Lower bounds from smaller clusters, for charges (+5, −1, −2, −1, −1) of masses (10, 5, 5, 2, 1) in a plane

Five point charges move in a continuous plane, with H = Σ pᵢ²/2mᵢ + Σᵢ<ⱼ qᵢqⱼ/rᵢⱼ and ħ = 1. Particles 1 to 5 have charges +5, −1, −2, −1, −1 and masses 10, 5, 5, 2, 1. E is the bottom of the spectrum, at zero total momentum. Labels such as 12 name groups of particles. Bound E by splitting H.

Bounds are rounded outwards (lower ones down, upper ones up). Gaps, and percentages of them, come from the printed numbers.

If H is split into pieces, E is at least the sum of their ground energies. An attraction −g/r with kinetic energy νk²/2, where the momentum k is conjugate to the separation, has the ground energy −2g²/ν. An isolated pair has ν = 1/mᵢ + 1/mⱼ:
attracting pairs | g | ν | energy alone
12 | 5 | 0.3 | −500/3
13 | 10 | 0.3 | −666.7
14 | 5 | 0.6 | −250/3
15 | 5 | 1.1 | −45.45

Drop the repulsions (23, 24, 25, 34, 35, 45) and divide each particle's kinetic energy equally among its attractions. Rounded down, the pairs get ν₁₂ = ν₁₃ = 0.225; ν₁₄ = 0.525; ν₁₅ = 1.025, so E ≥ −2[25/0.225 + 100/0.225 + 25/0.525 + 25/1.025] ≥ −1255.2. Better, particle 1 gives all to 13. Then ν₁₂ = 0.2; ν₁₃ = 0.3; ν₁₄ = 0.5; ν₁₅ = 1, and E ≥ −2[25/0.2 + 100/0.3 + 25/0.5 + 25/1] ≥ −1066.7.

At zero total momentum p₁ can be eliminated, and any combination Σcₙpₙ with cⱼ − cᵢ = 1 (and c₁ = 0) is conjugate to the separation of i and j. A semidefinite program picks
k₁₂ = p₂ + 0.076p₃ + 0.187p₄ + 0.213p₅, ν₁₂ = 0.277
k₁₃ = 0.263p₂ + p₃ + 0.284p₄ + 0.297p₅, ν₁₃ = 0.297
k₁₄ = 0.045p₂ + 0.02p₃ + p₄ + 0.073p₅, ν₁₄ = 0.565
k₁₅ = 0.015p₂ + 0.006p₃ + 0.021p₄ + p₅, ν₁₅ = 1.057
To three decimals, Σνk² is 0.299p₂² + 0.299p₃² + 0.599p₄² + 1.099p₅² + 0.2p₂·p₃ + 0.199p₂·p₄ + 0.2p₂·p₅ + 0.199p₃·p₄ + 0.2p₃·p₅ + 0.199p₄·p₅, and twice the kinetic energy is 0.3p₂² + 0.3p₃² + 0.6p₄² + 1.1p₅² + 0.2p₂·p₃ + 0.2p₂·p₄ + 0.2p₂·p₅ + 0.2p₃·p₄ + 0.2p₃·p₅ + 0.2p₄·p₅. Unrounded, the latter minus the former is positive semidefinite. So E ≥ −2[25/0.277 + 100/0.297 + 25/0.565 + 25/1.057] ≥ −989.8.

A triple can also keep part of a repulsion. Each takes a positive part of the kinetic form, which fixes its three ν (rounded here, with their shares of the isolated values; the rest of each is spent in triples that lack that pair). Its energy is at least inf (hφ)/φ for its Hamiltonian h and any φ > 0 (Barta). Here log φ is a polynomial of 255 terms in compactified distances, and Bernstein expansions verify the infimum. With optimized shares:
123: potential −3.8/r₁₂ − 7.7/r₁₃ + 2/r₂₃, with ν₁₂ = 0.2117 (71%), ν₁₃ = 0.2308 (77%), ν₂₃ = 0.2715 (68%). Its pair 13 alone would have −513.8, and the triple is above −562.68.
124: potential −0.8/r₁₂ − 1.45/r₁₄ + 1/r₂₄, with ν₁₂ = 0.05599 (19%), ν₁₄ = 0.19653 (33%), ν₂₄ = 0.18141 (26%). Its pair 12 alone would have −22.86, and the triple is above −26.97.
125: potential −0.4/r₁₂ − 1.35/r₁₅ + 1/r₂₅, with ν₁₂ = 0.03004 (10%), ν₁₅ = 0.30766 (28%), ν₂₅ = 0.28853 (24%). Its pair 15 alone would have −11.85, and the triple is above −12.00.
134: potential −1.8/r₁₃ − 2.95/r₁₄ + 2/r₃₄, with ν₁₃ = 0.05417 (18%), ν₁₄ = 0.27553 (46%), ν₃₄ = 0.26025 (37%). Its pair 13 alone would have −119.6, and the triple is above −129.27.
135: potential −0.5/r₁₃ − 2.35/r₁₅ + 2/r₃₅, with ν₁₃ = 0.01497 (5.0%), ν₁₅ = 0.32138 (29%), ν₃₅ = 0.30875 (26%). Its pair 15 alone would have −34.37, and the triple is above −35.44.
145: potential −0.6/r₁₄ − 1.3/r₁₅ + 1/r₄₅, with ν₁₄ = 0.1079 (18%), ν₁₅ = 0.4388 (40%), ν₄₅ = 0.4371 (29%). Its pair 15 alone would have −7.70, and the triple is above −7.80.
So E ≥ −562.68 − 26.97 − 12.00 − 129.27 − 35.44 − 7.80 ≥ −774.2.

From above, 300 correlated Gaussians give E ≤ −766.3, in ball arithmetic. Relative to that energy:
pieces | E ≥ | gap | seconds
pairs, equal shares | −1255.2 | 64% | –
pairs, tuned shares | −1066.7 | 39% | –
pairs, mixed momenta | −989.8 | 29% | 0.04
triples | −774.2 | 1.0% | 140
Thus −774.2 ≤ E ≤ −766.3, from the row for triples. Triples close 96% of the gap that pairs leave.

The rest is uncertified. The triples' own trial energies add up to −769.1, so up to about 65% of their gap comes from bounding them, and the rest from the splitting. With the repulsions dropped, the best triples would give about −982. In the Gaussian state the repulsion is 82.8 (23), 14.0 (24), 5.31 (25), 32.6 (34), 11.1 (35) and 4.38 (45), or 67% of the pairs' gap of 223.5. Each triple's mean in that state exceeds its bound. The last column is the loss, relative to |E|, of the best splitting without that triple and its copies.
triple | mean | excess, over all copies | loss without it
123 | −559.87 | 2.81 | 13%
124 | −25.97 | 1.00 | 2.0%
125 | −11.50 | 0.50 | 0.93%
134 | −127.63 | 1.64 | 5.8%
135 | −34.12 | 1.32 | 2.7%
145 | −7.30 | 0.50 | 0.65%

The relaxations' optimal ⟨1/r⟩, beside the Gaussian state's:
pairs | coupling | pairs' optimum | triples' optimum | Gaussians
12 | −5 | 72.2 | 51 | 50.8
13 | −10 | 135 | 130 | 131
14 | −5 | 35.4 | 18 | 17.4
15 | −5 | 18.9 | 6.5 | 5.66
23 | +2 | dropped | 41 | 41.4
24 | +1 | dropped | 13 | 14.0
25 | +1 | dropped | 5.4 | 5.31
34 | +2 | dropped | 16 | 16.3
35 | +2 | dropped | 6.1 | 5.57
45 | +1 | dropped | 4.0 | 4.38